The anatomy of a DQG certificate for GaO⁻ at 2 Å, (8e, 7o)

The bond is stretched from 1.70 to 2 Å. H is the Coulomb Hamiltonian of 8 electrons in the 7 natural orbitals of a ¹A₁ CASSCF/def2-SVP solution, with 16 inner orbitals (9 a₁, 1 a₂, 3 b₁, 3 b₂) kept full. This finite model is defined by its integrals in double precision, and its lower bounds say nothing about the continuum.

Orbitals (C2v labels; main atomic weights):
1 (a₁): O 2sσ
2 (a₁): σ; O 2p 74%, Ga 4p 21%
3 (b₁), 4 (b₂): π; O 2p 81%, Ga 4p 18%
5 (b₁), 6 (b₂): π*; Ga 4p 62%, O 2p 17%, non-valence 21%
7 (a₁): σ*; Ga 4p 50%, O 2p 16%, non-valence 19%

The determinant Φ with occupations |2222000⟩ lies at −1997.7277 hartree. E is H's lowest singlet eigenvalue, in millihartree (mEh) from there, and −E will be called the correlation energy. Which spin and symmetry blocks of the D, Q and G conditions carry the lower bound, and which squares hold its slack?

Energy bounds are rounded outwards (lower ones down, upper ones up). The gaps and percentages that follow come from the printed numbers, except the channels' shares in Φ and Ψ, which are rounded to add up to 100%.

⟨H⟩ is linear in the one- and two-electron density matrices (the moments), so its minimum under conditions that every state obeys is a lower bound, here certified in interval arithmetic. The minimizing moments are called the optimum. With annihilators a, occupations n = a†a and their total N, ⟨B†B⟩ ≥ 0 for any linear combination B of monomials aa (D), a†a† (Q) or a†a (G). For aaa (T1) or a†aa (T2), the three-electron terms cancel in ⟨B†B + BB†⟩ ≥ 0. T2′ is ⟨B†B + CC†⟩ ≥ 0, where C is of type a†aa and B adds single annihilators to it. The moments are spin-invariant, and obey the sum rules ⟨X(N − 8)⟩ = ⟨XS_z⟩ = 0 for X = 1 or a†a. So the 8 electrons form 10 singlet and 18 triplet pairs, and the 6 holes 6 and 9. The singlet operators are P(p,q) = (a_p↑a_q↓ + a_q↑a_p↓)/√2, P(p,p) = a_p↑a_p↓ and C(p,q) = (a†_p↑a_q↑ + a†_p↓a_q↓)/√2, and the triplets are represented by R(p,q) = a_p↑a_q↑ and M(p,q) = a†_p↑a_q↓. Each condition thus splits into a singlet and a triplet channel, which are matrices with a row for each operator.

Full CI (142 ¹A₁ functions) gives a state Ψ with the leading weights |2222000⟩ 0.915, |2211110⟩ 0.019, |2112101⟩ 0.013, |2121011⟩ 0.013, |2202200⟩ 0.013, |2220020⟩ 0.013 and occupations 1.998, 1.953, 1.935, 1.935, 0.066, 0.066, 0.048. Ψ proves E ≤ −149.244 and is numerically exact, so a lower bound's gap to that is its own slack. DQG gives E ≥ −155.60 in 0.2 s, a gap of 6.356 mEh, or 4.3% of the correlation energy.

The multipliers found write H − L = Σ w B†B, with L the bound and w ≥ 0 in mEh, up to the sum rules and the spin average. So in Φ the squares add up to −L = 155.6 mEh. These are the largest, with the leading terms of each normalized B (all such details are uncertified).
block | terms of B that annihilate Φ | its other terms | w | ⟨B†B⟩ in Φ | product
G singlet A₁ | 0.62 C(2,7) + 0.48 C(3,5) + 0.48 C(4,6) + … | 0.20 C(5,3) + 0.20 C(6,4) + 0.17 C(7,2) + … | 1224 | 0.10 | 122
G triplet A₁ | 0.67 M(2,7) + 0.46 M(3,5) + 0.46 M(4,6) + … | −0.10 M(5,3) − 0.10 M(6,4) − 0.09 M(7,2) − 0.02 M(7,1) | 458 | 0.027 | 12.4
Q singlet A₁ | 0.98 P†(1,1) + … | 0.03 P†(5,5) + 0.03 P†(6,6) + 0.03 P†(7,7) | 1545 | 0.0028 | 4.33
D singlet A₁ | 0.62 P(7,7) + 0.54 P(5,5) + 0.54 P(6,6) + … | 0.08 P(3,3) + 0.08 P(4,4) + 0.08 P(2,2) + 0.03 P(1,1) | 178 | 0.021 | 3.74
That is 92% of the sum.

In Ψ they add up to the gap, and the bound would be exact if every B annihilated Ψ. These are the largest there.
block | terms of B that annihilate Φ | its other terms | w | ⟨B†B⟩ in Ψ | product
G singlet A₁ | 0.62 C(2,7) + 0.48 C(3,5) + 0.48 C(4,6) + … | 0.20 C(5,3) + 0.20 C(6,4) + 0.17 C(7,2) + … | 1224 | 0.0016 | 1.96
G singlet A₁ | 0.61 C(2,7) + 0.45 C(1,7) − 0.41 C(3,5) + … | −0.17 C(2,2) + 0.06 C(3,3) + 0.06 C(4,4) + 0.05 C(1,1) − 0.04 C(5,3) + … | 315 | 0.0015 | 0.473
G singlet B₁ | 0.70 C(3,7) + 0.53 C(2,5) + 0.33 C(1,5) + … | 0.02 C(5,1) − 0.01 C(5,2) + … | 279 | 0.0014 | 0.391
G singlet B₂ | 0.70 C(4,7) + 0.53 C(2,6) + 0.33 C(1,6) + … | 0.02 C(6,1) − 0.01 C(6,2) + … | 279 | 0.0014 | 0.391
That is 51% of the sum.

Each channel's share of those two sums, over all its squares before rounding, and the bound without it:
channel | rows | in Φ | in Ψ | E ≥ without it | factor on the gap
D singlet | 28 | 2% | 2% | −157.21 | ×1.25
D triplet | 21 | < 1% | < 1% | −155.60 | ×1.00
Q singlet | 28 | 5% | 7% | −170.8 | ×3.39
Q triplet | 21 | < 1% | 5% | −156.13 | ×1.08
G singlet | 49 | 83% | 72% | −955 | ×127
G triplet | 49 | 10% | 14% | −161.94 | ×2.00

Without the G singlet, the optimum violates G, for example on orbitals 2 [σ], 3 [π], 5 [π*] and 7 [σ*]. Take B₁ = a†₇↓a₂↓, B₂ = a†₅↓a₃↓ and B₃ = a†₂↑a₇↑.
rounded mean of | Ψ | optimum
B₁†B₁ = n₂↓(1−n₇↓) = n₂↓ − n₂↓n₇↓ | 0.975 | 0.807
B₂†B₂ = n₃↓(1−n₅↓) = n₃↓ − n₃↓n₅↓ | 0.966 | 0.805
B₃†B₃ = (1−n₂↑)n₇↑ = n₇↑ − n₂↑n₇↑ | 0.022 | 0.192
B₁†B₂ = a†₂↓a₇↓a†₅↓a₃↓ = −a†₂↓a†₅↓a₇↓a₃↓ | 0.022 | 0.005
B₁†B₃ = a†₂↓a₇↓a†₂↑a₇↑ = a†₂↑a†₂↓a₇↓a₇↑ | −0.091 | −0.391
B₂†B₃ = a†₃↓a₅↓a†₂↑a₇↑ = −a†₂↑a†₃↓a₇↑a₅↓ | −0.069 | −0.388
For B = B₁ + B₂ + 2B₃, the last column gives ⟨B†B⟩ = 0.807 + 0.805 + 4×0.192 + 2×0.005 − 4×0.391 − 4×0.388 = −0.726, against 1.433 in Ψ.

Without the Q singlet, the optimum violates Q, for example on orbitals 1 [O 2sσ], 3 [π] and 5 [π*]. Take B₁ = a†₅↑a†₅↓, B₂ = a†₃↑a†₃↓ and B₃ = a†₁↑a†₁↓.
rounded mean of | Ψ | optimum
B₁†B₁ = (1−n₅↑)(1−n₅↓) = 1 − n₅↑ − n₅↓ + n₅↑n₅↓ | 0.950 | 0.944
B₂†B₂ = (1−n₃↑)(1−n₃↓) = 1 − n₃↑ − n₃↓ + n₃↑n₃↓ | 0.016 | 0.014
B₃†B₃ = (1−n₁↑)(1−n₁↓) = 1 − n₁↑ − n₁↓ + n₁↑n₁↓ | 0.001 | 0.005
B₁†B₂ = a₅↓a₅↑a†₃↑a†₃↓ = a†₃↑a†₃↓a₅↓a₅↑ | −0.117 | −0.140
B₁†B₃ = a₅↓a₅↑a†₁↑a†₁↓ = a†₁↑a†₁↓a₅↓a₅↑ | −0.016 | −0.066
B₂†B₃ = a₃↓a₃↑a†₁↑a†₁↓ = a†₁↑a†₁↓a₃↓a₃↑ | 0.002 | −0.010
For B = B₁ + 3B₂ + 3B₃, the last column gives ⟨B†B⟩ = 0.944 + 9×0.014 + 9×0.005 − 6×0.140 − 6×0.066 − 18×0.010 = −0.301, against 0.341 in Ψ.

Without the G triplet, the optimum violates G, for example on orbitals 3, 4 [π] and 5, 6 [π*]. Take B₁ = a†₅↑a₃↓, B₂ = a†₆↑a₄↓ and B₃ = a†₃↑a₅↓.
rounded mean of | Ψ | optimum
B₁†B₁ = n₃↓(1−n₅↑) = n₃↓ − n₃↓n₅↑ | 0.9509 | 0.9485
B₂†B₂ = n₄↓(1−n₆↑) = n₄↓ − n₄↓n₆↑ | 0.9509 | 0.9485
B₃†B₃ = (1−n₃↑)n₅↓ = n₅↓ − n₃↑n₅↓ | 0.0166 | 0.0231
B₁†B₂ = a†₃↓a₅↑a†₆↑a₄↓ = −a†₃↓a†₆↑a₅↑a₄↓ | 0.0063 | 0.0077
B₁†B₃ = a†₃↓a₅↑a†₃↑a₅↓ = −a†₃↑a†₃↓a₅↓a₅↑ | 0.1166 | 0.1460
B₂†B₃ = a†₄↓a₆↑a†₃↑a₅↓ = a†₃↑a†₄↓a₆↑a₅↓ | 0.0247 | 0.0518
For B = 2B₁ + B₂ − 13B₃, the last column gives ⟨B†B⟩ = 4×0.9485 + 0.9485 + 169×0.0231 + 4×0.0077 − 52×0.1460 − 26×0.0518 = −0.2616, against 0.8797 in Ψ.

Without the D singlet, the optimum violates D, for example on orbitals 2 [σ] and 7 [σ*]. Take B₁ = a₂↓a₂↑ and B₂ = a₇↓a₇↑.
rounded mean of | Ψ | optimum
B₁†B₁ = n₂↑n₂↓ | 0.9621 | 0.9627
B₂†B₂ = n₇↑n₇↓ | 0.0098 | 0.0095
B₁†B₂ = a†₂↑a†₂↓a₇↓a₇↑ | −0.0913 | −0.1072
In the last column the cross term's size exceeds the Cauchy–Schwarz limit √(0.9627×0.0095) = 0.0956. For B = B₁ + 7B₂, ⟨B†B⟩ = 0.9627 + 49×0.0095 − 14×0.1072 = −0.0726, against 0.1641 in Ψ.

Without the Q triplet, the optimum violates Q, for example on orbitals 2 [σ], 3, 4 [π], 5, 6 [π*] and 7 [σ*]. Take B₁ = a†₃↑a†₅↑, B₂ = a†₄↑a†₆↑ and B₃ = a†₂↑a†₇↑.
rounded mean of | Ψ | optimum
B₁†B₁ = (1−n₃↑)(1−n₅↑) = 1 − n₃↑ − n₅↑ + n₃↑n₅↑ | 0.00150 | 0.00118
B₂†B₂ = (1−n₄↑)(1−n₆↑) = 1 − n₄↑ − n₆↑ + n₄↑n₆↑ | 0.00150 | 0.00118
B₃†B₃ = (1−n₂↑)(1−n₇↑) = 1 − n₂↑ − n₇↑ + n₂↑n₇↑ | 0.00127 | 0.00088
B₁†B₂ = a₅↑a₃↑a†₄↑a†₆↑ = a†₄↑a†₆↑a₅↑a₃↑ | −0.00058 | −0.00055
B₁†B₃ = a₅↑a₃↑a†₂↑a†₇↑ = a†₂↑a†₇↑a₅↑a₃↑ | −0.00057 | −0.00092
B₂†B₃ = a₆↑a₄↑a†₂↑a†₇↑ = a†₂↑a†₇↑a₆↑a₄↑ | −0.00057 | −0.00092
For B = B₁ + B₂ + B₃, the last column gives ⟨B†B⟩ = 0.00118 + 0.00118 + 0.00088 − 2×0.00055 − 2×0.00092 − 2×0.00092 = −0.00154, against 0.00083 in Ψ.

Dropping a single symmetry block of G gives these lower bounds, and factors on the gap.
symmetry | rows | singlet | triplet
A₁ | 17 | −955 (×127) | −161.93 (×2.00)
A₂ | 8 | −159.09 (×1.55) | −155.63 (×1.00)
B₁ | 12 | −161.15 (×1.87) | −155.62 (×1.00)
B₂ | 12 | −161.15 (×1.87) | −155.62 (×1.00)

Adding three-index channels to DQG, one at a time:
added | rows | E ≥ | gap closed | seconds
T1 doublet | 112 | −154.52 | 17% | 0.3
T1 quartet | 35 | −155.49 | 1.7% | 0.2
T2′ doublet | 350 | −150.437 | 81% | 1
T2′ quartet | 147 | −154.33 | 20% | 0.3
all four | 644 | −150.437 | 81% | 1.3